Ten spin-polarized electrons on Haldane's sphere at 2l = 21 with V₁, V₃ and V₅ repulsion

N = 10 spin-polarized electrons share the 22 orbitals of one Landau level on a sphere, a finite shell with l = 21/2. That is the value 2l = 2 N + 1 of the anti-Pfaffian ν = 1/2 state. With n_m the number of pairs of angular momentum 2l − m (m odd), and Haldane's pseudopotentials V_m as coefficients,
H = n₁ + n₃ + n₅.
Bound the ground-state energy E.

Bounds are rounded outwards (lower ones down, upper ones up), and the certificate's constant down. Gaps come from the printed numbers, and the shares of the excess are rounded to sum to 100%.

The 11 numbers n_m ≥ 0 sum to 45. Spread evenly over the pair states they give 21.62, the mean energy of all 646,646 states. The occupations 1110000000001111111000 of the L_z orbitals give E ≤ 17.67. An unrestricted determinant (90 ms) gives E ≤ 17.37. The best vector in 16,660 occupation states (0.9 s) gives E ≤ 16.14. Gaps to the best upper bound are given as shares of the 5.48 gained below that mean.

Minimizing ⟨H⟩ over mean n_m, under conditions that every state obeys, bounds E from below. The rank-k density multipole has the square G_k = 10 + 2 Σ R_k(m) n_m ≥ 0, where the 6j symbol in R_k(m) = 22(−1)^m{21/2 21/2 21−m; 21/2 21/2 k} makes it a polynomial in x = (21 − m)(22 − m)/241.5 − 1: R₁ = x, R₂ = (483 x² + 2 x − 161)/320.
With G₁ alone, the minimum 1.00 has n₁ = 1 and n₇ = 44, where R₁ ≈ 0.739, −0.130 and G₁ = 0. Dually, with rounded multipliers, every V_m ≥ 0.1500 + 1.1500 R₁, and Σ R_k n_m ≥ −5, so E ≥ 45·0.1500 − 5·1.1500 ≥ 1.00.
With G₁ and G₂ alone, the minimum 7.88 has n₁ = 276/35, n₇ ≈ 30.23 and n₂₁ = 241/35, where R₂ ≈ 0.326, −0.478, 1.000 and G₁ = G₂ = 0. Dually, again with rounded multipliers, every V_m ≥ 0.3066 + 0.7448 R₁ + 0.4381 R₂, so E ≥ 45·0.3066 − 5·1.1829 ≥ 7.88.
With G₁, …, G₅ alone, the minimum 9.07 has n₁ ≈ 9.08, n₇ ≈ 24.36, n₁₃ ≈ 8.18 and n₁₅ ≈ 3.38, where R₅ ≈ −0.468, −0.205, 0.365, 0.373 and G₁ = G₂ = G₅ = 0.
With G₁, …, G₆ alone, the minimum 10.89 has n₁ ≈ 8.84, n₃ ≈ 2.06, n₇ ≈ 17.38, n₁₁ ≈ 10.26 and n₁₃ ≈ 6.47, where R₆ ≈ −0.432, 0.356, −0.253, 0.308, −0.103 and G₁ = G₂ = G₅ = G₆ = 0.
Each row gives the bound, and the multipole that its minimum violates most, both from unrounded n_m.
conditions | E ≥ | gap | worst multipole | time
G_k, k ≤ 1 | 1.00 | 276% | G₂ = −31 | <1 ms
G_k, k ≤ 2 | 7.88 | 151% | G₅ = −24 | <1 ms
G_k, k ≤ 3 | 7.88 | 151% | G₅ = −24 | <1 ms
G_k, k ≤ 4 | 7.88 | 151% | G₅ = −24 | <1 ms
G_k, k ≤ 5 | 9.07 | 129% | G₆ = −15 | <1 ms
G_k, k ≤ 6 | 10.89 | 96% | G₁₀ = −5.2 | 1 ms
G_k, k ≤ 8 | 10.89 | 96% | G₁₀ = −5.2 | 2 ms
G_k, k ≤ 10 | 11.40 | 86% | G₁₅ = −0.11 | 3 ms
G_k, k ≤ 12 | 11.40 | 86% | G₁₅ = −0.11 | 3 ms
G_k, k ≤ 16 | 11.41 | 86% | all ≥ 0 | 4 ms

A rounded certificate for the full linear program subtracts
0.505 G₁ + 0.145 G₂ + 0.251 G₅ + 0.129 G₆ + 0.093 G₁₀ + 0.051 G₁₅
from H, leaving the constant −11.7400 and pair energies ≥ 0.5136. So E ≥ 45·0.5136 − 11.7400 ≥ 11.37. The best trial state's excess of 4.77 over that sits, by unrounded values, in n₅ (31%), G₅ (21%), G₆ (11%), n₁₇ (10%), G₂ (10%) and G₁₀ (8%), with the other 9% in smaller terms. The unrounded certificate, which isn't printed, proves the stronger 11.41.

For cubic O, O†O + OO† has no three-body part, so it constrains the n_m too. Its positivity for O = a†a†a† (T1: 27 blocks up to 4×4, 40 ms) gives 13.51 (gap 48%). Adding O = a†a†a (T2: 31 blocks up to 11×11, 0.1 s) gives 14.92 (gap 22%). In all, 14.92 ≤ E ≤ 16.14, with the lower bound from the run with T2, whose own certificate isn't printed.

The mean n_m for m ≤ 19 at each optimum, and the structure factor from all the unrounded n_m (uncertified):
m | x | spread evenly | linear program | + T1, T2 | best trial
1 | 0.74 | 7.99 | 8.21 | 7.61 | 7.19
3 | 0.42 | 7.21 | 3.20 | 4.48 | 5.03
5 | 0.13 | 6.43 | 0 | 2.83 | 3.92
7 | −0.13 | 5.65 | 15.71 | 10.91 | 9.56
9 | −0.35 | 4.87 | 4.16 | 5.14 | 4.97
11 | −0.54 | 4.09 | 5.96 | 6.31 | 6.13
13 | −0.70 | 3.31 | 6.22 | 3.72 | 3.30
15 | −0.83 | 2.53 | 1.53 | 2.78 | 3.14
17 | −0.92 | 1.75 | 0 | 0.97 | 1.29
19 | −0.98 | 0.97 | 0 | 0.17 | 0.33
G_k/10 for k = 1, …, 12, linear program: 0, 0, 2.20, 0.33, 0, 0, 0.90, 1.42, 0.004, 0, 1.23, 1.58.
+ T1, T2: 0.03, 0.23, 1.63, 0.43, 0.25, 0.30, 0.85, 0.89, 0.43, 0.33, 0.81, 1.28.
Best trial: 0.00, 0.32, 1.36, 0.51, 0.39, 0.39, 0.81, 0.80, 0.53, 0.42, 0.70, 1.17.

With the same H and other fluxes:
2l | E ≥ | E ≤
19 | 17.72 | 18.80
20 | 16.27 | 17.54
21 | 14.92 | 16.14
22 | 13.63 | 15.38
The cusp E(20) + E(22) − 2E(21) lies between −2.38 and 3.08, which leaves its sign open.